A band-filling lower bound for the infinite-U Hubbard model on the strained honeycomb lattice at n = 1/3

Spin-½ electrons move on an infinite two-dimensional lattice with sites A and B in each cell, and the operators c are projected so that no site is doubly occupied. Each cell's bonds, with the far end's cell offset in brackets, are of two types:
  α (zigzag chains): B–A(1,0), B–A(0,1), with t = 1
  β (between chains): A–B, with t = 0.7
Each site has three bonds.

  H = −Σ_bonds t T_ij,

with T_ij = Σ_σ (c†_iσ c_jσ + h.c.) and n_i = n_i↑ + n_i↓. There are n = 1/3 electrons per site, or 2/3 per cell, and e is the ground-state energy per site. How well does Pauli's principle for the projected operators bound e?

Bounds are rounded outwards (lower ones down, upper ones up), and a tiny safety margin can shift even round values. Gaps and percentages come from the printed numbers.

All sites are equivalent, so a ground state averaged over lattice symmetries and spin rotations has ⟨n_iσ⟩ = 1/6. The projected operators obey {c_iσ, c†_jσ} = δ_ij (1 − n_i,−σ), so a level ε of the hopping matrix holds at most 5/6 of an electron of each spin. For any μ,
  e ≥ (1/3)μ + 2 avg f(ε), with f = min(0, τ) and τ = (5/6)(ε − μ),
where avg is the mean over the levels.

At wave vector k the levels solve ε² − 2.49 − 1.4 cos k₁ − 1.4 cos k₂ − 2 cos(k₁ − k₂) = 0. Let w sum the products of t over the walks of j steps from A to each site. By j:
    1: 1 on B(−1,0), B(0,−1); 0.7 on B. Σw² = 2.49.
    2: 2.49 on A; 1 on A(−1,1), A(1,−1); 0.7 on A(−1,0), A(0,−1), A(0,1), A(1,0). Σw² = 10.1601.
    3: 3.98 on B(−1,0), B(0,−1); 3.143 on B; 1.4 on B(−1,−1), B(−1,1), B(1,−1); 1 on B(−2,1), B(1,−2); 0.7 on B(−2,0), B(0,−2); 0.49 on B(0,1), B(1,0). Σw² = 50.899449.
    4: 10.1601 on A; 5.96 on A(−1,1), A(1,−1); 4.886 on A(−1,0), A(0,−1), A(0,1), A(1,0); 1.4 on A(−2,1), A(−1,2), A(1,−2), A(2,−1); 1 on A(−2,2), A(2,−2); 0.98 on A(−1,−1), A(1,1); 0.49 on A(−2,0), A(0,−2), A(0,2), A(2,0). Σw² ≈ 282.48.
The moment M_j = avg ε^j is (−1)^j w at the start, and M_2j = Σw². So M_2 = 2.49, M_4 = 10.1601, M_6 = 50.899449 and M_8 ≈ 282.48, and odd ones vanish. Numbers marked ≈ are rounded from exact fractions, which the later steps use.

A site's |t| add up to 2.7, so x = ε/2.7 lies in [−1, 1], and any polynomial p(x) ≤ f there gives a bound. It suffices that p ≤ 0 and p ≤ τ, which exact root isolation confirms. The mean of x^j is M_j/2.7^j, shown rounded where it is long.
  μ = −2.7: τ = (5/6)ε + 2.25, p = −0.001, and −0.9 + 2(−0.001) gives e ≥ −0.9020.
  μ = −1.7: τ = (5/6)ε + 17/12, p = −0.518x⁴ + 0.496x³ + 0.038x² − 0.075x − 0.013, and −17/30 + 2(−0.013 + 0.038 × 83/243 − 0.518 × 0.19118) gives e ≥ −0.7648.
  μ = −1.8: τ = (5/6)ε + 1.5, p = −0.231x⁶ + 0.526x⁵ − 0.323x⁴ − 0.037x³ + 0.071x² − 0.003x − 0.005, and −0.6 + 2(−0.005 + 0.071 × 83/243 − 0.323 × 0.19118 − 0.231 × 0.13138) gives e ≥ −0.7457.
For the last, with each entry rounded from its exact value:
ε | τ | f | p
−2.7 | −0.750 | −0.750 | −0.974
−2.025 | −0.188 | −0.188 | −0.215
−1.35 | 0.375 | 0 | −0.021
−0.675 | 0.938 | 0 | −0.001
0 | 1.500 | 0 | −0.005
0.675 | 2.063 | 0 | −0.003
1.35 | 2.625 | 0 | −0.001
2.025 | 3.188 | 0 | −0.001
2.7 | 3.750 | 0 | −0.002

Upper bounds come from trial states. Uncorrelated sites, filled at random, have energy 0. A Fermi sea with one fixed spin direction on each site (a net spin of 0.17 per site) gives e ≤ −0.6000. Separate strips holding 8/9 of the bonds, in matrix-product states of bond dimension 120, give e ≤ −0.5956. A gap is the distance from a lower bound to −0.6000, relative to the energy 0.6000 gained over the uncorrelated sites.

Higher degrees use longer walks:
highest degree allowed | μ | lower bound | gap | seconds
2 | −2.7 | −0.9020 | 50% | 0.2
4 | −1.7 | −0.7648 | 27% | 0.1
6 | −1.8 | −0.7457 | 24% | 0.1
8 | −1.67 | −0.7269 | 21% | 0.1
12 | −1.65 | −0.7174 | 20% | 0.2
16 | −1.64 | −0.7135 | 19% | 0.3
24 | −1.6 | −0.7090 | 18% | 0.4

Without the projection, the degree-24 bound on the free band is −0.7388, a gap of 23%. The table's last row closes 21% of that.

Anderson's bound instead spreads one cell of H − μN over equivalent terms of an operator h on the sites B01 B10 A11 B11 A12 A21, numbered from 1, and takes its lowest level over all particle numbers. Sites are named by position, so B10 is site B of cell (1,0). The best weights, at μ = −0.73, round to
  h = −2(T_13 + T_23 + T_45 + T_46)/4 − 0.7 T_34 + 0.09(n_1 + n_2 + n_5 + n_6)/4 + 1.37(n_3 + n_4)/2.
With 0, 1, 2, … electrons the lowest levels are about 0.00, −0.70, −1.028, −1.024, −0.95, −0.23, 1.46. The proved minimum gives e ≥ [−1.0278 − 0.73 × 2/3]/2 ≥ −0.7573.
Below, n varies, and new upper bounds are from mean-field states.
n | no projection | degree 24 | cluster | upper bound
1/8 | −0.3148 | −0.3132 | −0.3376 | −0.2901
1/4 | −0.5833 | −0.5707 | −0.6102 | −0.4971
1/3 | −0.7388 | −0.7090 | −0.7573 | −0.6000
1/2 | −1.0006 | −0.9047 | −0.8273 | −0.7172
3/4 | −1.2883 | −0.8314 | −0.6102 | −0.4971
7/8 | −1.3837 | −0.5174 | −0.3376 | −0.2901
The cluster beats the degree-24 bound at n = 1/2, 3/4 and 7/8.

Result: −0.7090 ≤ e ≤ −0.6000, a gap of 18%. The lower bound comes from band filling at degree 24, by a separate certificate that is not shown.